Lehmann's bounds on three ¹Σ⁺ levels of CHeH⁷⁺ (line, R = 0.8 bohr)

Two electrons move in the continuum around fixed nuclei: He, C and H lie on a line in that order, with spacing R, where R = 0.8. In atomic units Ĥ = h₁ + h₂ + 1/r₁₂, with h = −∇²/2 − 2/r_He − 6/r_C − 1/r_H. Energies omit the nuclear repulsion, 6/0.8 + 12/0.8 + 2/1.6 = 23.75. The point group is C∞v, of whose rotations about the z axis only multiples of 45° are used to sort the states. In the sector ¹Σ⁺ (totally symmetric), the levels are E₀ ≤ E₁ ≤ …, with each multiplet counted once. Enclose the lowest few together.

Energy bounds are rounded outwards (lower ones and ρ down, upper ones up), and certified gaps are rounded up. Heights above E₀ and their percentages come from the printed bounds.

The states of h below −3.4 are counted by the eigenvalues above 1 of its Birman–Schwinger kernel. Expanding that in 1518 Sturmians, with a bound on the rest, shows that eigenvalue number 15 is at most 0.916, so there are only 14: 6×σ + 3×π + δ. Gaussian orbitals |i⟩ approximate those, and 6×σ + 3×π + δ more, marked °, allow for correlation. Bounds on their residuals prove h ≥ Σ eᵢ|i⟩⟨i| − 3.4(1 − P), where P projects on all 28. These are the main ones used below, with their radius about the centre of charge, their mean inverse distance from each kind of centre (which shows where they sit) and their e:

orbital | √⟨r²⟩ | ⟨1/r_He⟩ | ⟨1/r_C⟩ | ⟨1/r_H⟩ | e
1σ | 0.301 | 1.26 | 5.99 | 1.24 | −21.761
2σ | 0.771 | 2.48 | 1.62 | 0.86 | −9.411
3σ | 0.957 | 0.82 | 1.69 | 1.80 | −7.638
4σ | 1.2 | 1.27 | 1.10 | 1.04 | −5.029
5σ | 1.6 | 1.00 | 0.90 | 0.65 | −4.264
6σ | 1.9 | 0.53 | 0.85 | 0.83 | −3.692
7σ° | 1.4 | 1.62 | 1.21 | 0.78 | −2.219

Without repulsion a configuration has its bare energy, the sum of its e. A state with an electron outside P is only known to lie above −21.761 − 3.4 = −25.161, a ceiling on every bound from these orbitals. Bazley's projection restores part of the repulsion: by Cauchy–Schwarz, 1/r₁₂ is at least the operator that is (Q r₁₂ Q)⁻¹ on a set Q of configurations and 0 elsewhere, so that replacement lowers every level.

Alone in Q, a configuration is lifted by 1/⟨r₁₂⟩, which is less than its true ⟨1/r₁₂⟩, while the others stay at their bare energies. The lowest few are:

sector | configuration | bare | ⟨r₁₂⟩ | bare + 1/⟨r₁₂⟩ | ⟨1/r₁₂⟩
¹Σ⁺ | (1σ)² | −21.761 − 21.761 = −43.522 | 0.3652 | −40.78 | 3.75
¹Σ⁺ | 1σ 2σ | −21.761 − 9.411 = −31.172 | 0.7866 | −29.90 | 1.66
¹Σ⁺ | 1σ 3σ | −21.761 − 7.638 = −29.399 | 0.8781 | −28.26 | 1.60
¹Σ⁺ | 1σ 4σ | −21.761 − 5.029 = −26.790 | 1.123 | −25.90 | 1.09
¹Σ⁺ | 1σ 5σ | −21.761 − 4.264 = −26.025 | 1.562 | −25.38 | 0.902
¹Σ⁺ | 1σ 6σ | −21.761 − 3.692 = −25.453 | 1.786 | −24.89 | 0.811
¹Σ⁺ | 1σ 7σ° | −21.761 − 2.219 = −23.980 | 1.292 | −23.21 | 1.17

That projection supplies a ρ ≤ Eₙ. Take the lowest n Ritz functions ψ of K correlated Gaussians, with upper bounds λ and residuals r = (Ĥ − λ)ψ. If their matrix of (Ĥ − x)(Ĥ − ρ) has k negative eigenvalues, then at least k levels lie between x and ρ, so Eₙ₋ₖ > x. That is Lehmann's bound. Even with half its kinetic energy, h is certified to stay above −42. So with T the electrons' kinetic energy and any s > 0, Ĥ + c ≥ (T + s)/2 for c = 84 + s/2. Dividing the product by Ĥ + c gives a weighted bound, in which (ρ + c)μ takes the place of ‖r‖² when x is near λ, for a certified μ ≥ 2⟨r|(T + s)⁻¹|r⟩. For comparison, "one by one" estimates the gap from applying that to single functions from the top down, each taking as its ρ the better of the result for the level above and Bazley's bound on it.

¹Σ⁺ has 12·13/2 (σ⊗σ) + 6·7/2 (π⊗π) + 2·3/2 (δ⊗δ) = 102 configurations. With Q made from the lowest orbitals:

orbitals | size of Q | E₀ ≥ | E₁ ≥ | E₂ ≥ | E₃ ≥
1 | 1 | −40.784 | −31.172 | −29.399 | −26.790
2 | 3 | −40.754 | −29.876 | −29.399 | −26.790
3 | 6 | −40.678 | −29.874 | −28.203 | −26.790
5 | 7 | −40.671 | −29.873 | −28.197 | −26.790
8 | 13 | −40.664 | −29.861 | −28.192 | −26.025
14 | 28 | −40.632 | −29.808 | −28.139 | −25.883
21 | 61 | −40.574 | −29.722 | −28.089 | −25.815
28 | 102 | −40.216 | −29.649 | −27.950 | −25.785

Take n = 3, ρ = −25.785, s = 20 and c = 94. In brackets is each Ritz value's gap to its weighted lower bound, with both rounded outwards:

K | λ₀ | λ₁ | λ₂ | seconds
12 | −39.771 (2.073) | −29.303 (10.465) | −27.604 (9.565) | 0.7
24 | −39.901 (0.361) | −29.546 (1.965) | −27.825 (3.437) | 1.4
48 | −39.927 (0.045) | −29.590 (0.314) | −27.878 (0.531) | 3.4
96 | −39.9309 (0.0044) | −29.597 (0.041) | −27.885 (0.065) | 9.6
192 | −39.93124 (0.00051) | −29.5981 (0.0038) | −27.8863 (0.0065) | 30
384 | −39.931277 (0.000094) | −29.59823 (0.00062) | −27.8864 (0.0013) | 120

At K = 384, the certified gaps compare with the estimates from the matrix's diagonal alone:

level | ‖r‖²/(ρ − λ) | unweighted gap | μ(ρ + c)/(ρ − λ) | weighted gap | one by one
E₀ | 6.98/14.146277 ≈ 0.49 | 0.50 | 1.92×10⁻⁵·68.215/14.146277 ≈ 9.3×10⁻⁵ | 0.000094 | 0.00012
E₁ | 5.55/3.81323 ≈ 1.5 | 1.7 | 3.43×10⁻⁵·68.215/3.81323 ≈ 0.00061 | 0.00062 | 0.0013
E₂ | 6.81/2.1014 ≈ 3.2 | 3.1 | 3.76×10⁻⁵·68.215/2.1014 ≈ 0.0012 | 0.0013 | 0.0012

level | leading configurations (uncertified) | best enclosure | height above E₀
E₀ | (1σ)² 99% | [−39.931371, −39.931277] | —
E₁ | 1σ 2σ 98% | [−29.59885, −29.59823] | [10.332427, 10.333141] (±0.0035%)
E₂ | 1σ 3σ 97% | [−27.8877, −27.8864] | [12.043577, 12.044971] (±0.0058%)